Quantum Max Cut on a triangle-free graph with 14 vertices and 19 edges

On 14 qubits, hᵢⱼ = (1 − SWAPᵢⱼ)/2 projects on a singlet. Bound the top eigenvalue λ of Σ hᵢⱼ over the 19 edges 1–2, 1–7, 2–3, 2–8, 3–4, 4–5, 4–13, 5–6, 6–7, 6–9, 6–11, 7–8, 8–9, 8–14, 9–10, 10–11, 11–12, 12–13, 13–14.

Bounds are rounded outwards (lower ones down, upper ones up). Percentages come from the printed bounds, and the share of λ that the matching achieves is rounded down.

Any state's score bounds λ from below. A maximum cut, {1,3,4,6,8,10,12,14} | {2,5,7,9,11,13}, misses 3–4, 8–14, and scores 17/2 as a product state. Singlets on the matching 1–7, 2–3, 4–13, 5–6, 8–14, 9–10, 11–12 leave 1/4 on the other edges, and score 7 + 12/4 = 10.

From above, a star of d edges has Σh ≤ (d+1)/2, so the positive parts of 2⟨h⟩ − 1 form a fractional matching. Its dual, yᵢ + yⱼ ≥ 1 with y = 1/2 on every vertex, gives λ ≤ (19 + 7)/2 = 13.

Squares of Hermitian operators are nonnegative, and expand by h² = h and {hᵢⱼ, hᵢₖ} = (hᵢⱼ + hᵢₖ − hⱼₖ)/2. Images are under (1 10)(2 11)(3 12)(4 13)(5 14)(6 8)(7 9).
  (3 − 2(h₁,₂ + h₁,₇))² = 9 − 6(h₁,₂ + h₁,₇) − 2h₂,₇, weight 17, 2 images
  (8 − 4h₁,₂ − 5h₂,₃ − 3h₂,₈)² = 64 − 32h₁,₂ − 37.5h₂,₃ − 25.5h₂,₈ − 10h₁,₃ − 6h₁,₈ − 7.5h₃,₈, weight 6, 2 images
  (3 − 2(h₂,₃ + h₃,₄))² = 9 − 6(h₂,₃ + h₃,₄) − 2h₂,₄, weight 12, 2 images
  (9 − 5(h₃,₄ + h₄,₅) − 3h₄,₁₃)² = 81 − 45(h₃,₄ + h₄,₅) − 30h₄,₁₃ − 12.5h₃,₅ − 7.5(h₃,₁₃ + h₅,₁₃), weight 5, 2 images
  (3 − 2(h₄,₅ + h₅,₆))² = 9 − 6(h₄,₅ + h₅,₆) − 2h₄,₆, weight 12, 2 images
  (7 − 4h₁,₇ − 3(h₆,₇ + h₇,₈))² = 49 − 28h₁,₇ − 22.5(h₆,₇ + h₇,₈) − 6(h₁,₆ + h₁,₈) − 4.5h₆,₈, weight 7, 2 images
  (9 − 3(h₂,₈ + h₇,₈ + h₈,₉) − 5h₈,₁₄)² = 81 − 28.5(h₂,₈ + h₇,₈ + h₈,₉) − 42.5h₈,₁₄ − 4.5(h₂,₇ + h₂,₉ + h₇,₉) − 7.5(h₂,₁₄ + h₇,₁₄ + h₉,₁₄), weight 5, 2 images
The weighted sum is ≥ 0, with constant 2×17×9 + 2×6×64 + 2×12×9 + 2×5×81 + 2×12×9 + 2×7×49 + 2×5×81 = 3812. Dropping non-edges, each coefficient of −h should reach 298:
  1–2, 10–11: 17×6 + 6×32 = 294, short by 4 each
  1–7, 9–10: 17×6 + 7×28 = 298
  2–3, 11–12: 6×37.5 + 12×6 = 297, short by 1 each
  2–8, 6–11: 6×25.5 + 5×28.5 = 295.5, short by 2.5 each
  3–4, 12–13: 12×6 + 5×45 = 297, short by 1 each
  4–5, 13–14: 5×45 + 12×6 = 297, short by 1 each
  4–13: 2×5×30 = 300
  5–6, 8–14: 12×6 + 5×42.5 = 284.5, short by 13.5 each
  6–7, 8–9: 7×22.5 + 5×28.5 = 300
  6–9, 7–8: 7×22.5 + 5×28.5 = 300
Since h ≤ 1, λ ≤ (3812 + 46)/298 < 12.9464.

Diagonalization certifies 11.8525 ≤ λ ≤ 11.8526. Measured from the lower end, the stars are 9.7% off and these squares 9.2%. At level k of a hierarchy, a semidefinite program finds the best sum of squares of degree-k polynomials in Paulis or swaps:
  Pauli level 1 (49 moments): λ ≤ 17.7844, 50% off
  swap level 1 (1582 moments, 1 s): λ ≤ 12.1851, 2.8% off
  Pauli level 2 (1582 moments, 3 s): λ ≤ 11.9762, 1.0% off

Uncertified ⟨h⟩ at swap level 1 (in brackets, the top eigenstate), for one edge of each symmetry class: 0.65 (0.65) on 1–2, 0.76 (0.76) on 1–7, 0.70 (0.64) on 2–3, 0.57 (0.61) on 2–8, 0.66 (0.64) on 3–4, 0.69 (0.65) on 4–5, 0.56 (0.59) on 4–13, 0.66 (0.61) on 5–6, 0.53 (0.44) on 6–7, 0.59 (0.63) on 6–9.

By the printed squares alone, the matching achieves 10/12.9464 ≥ 77.2% of λ.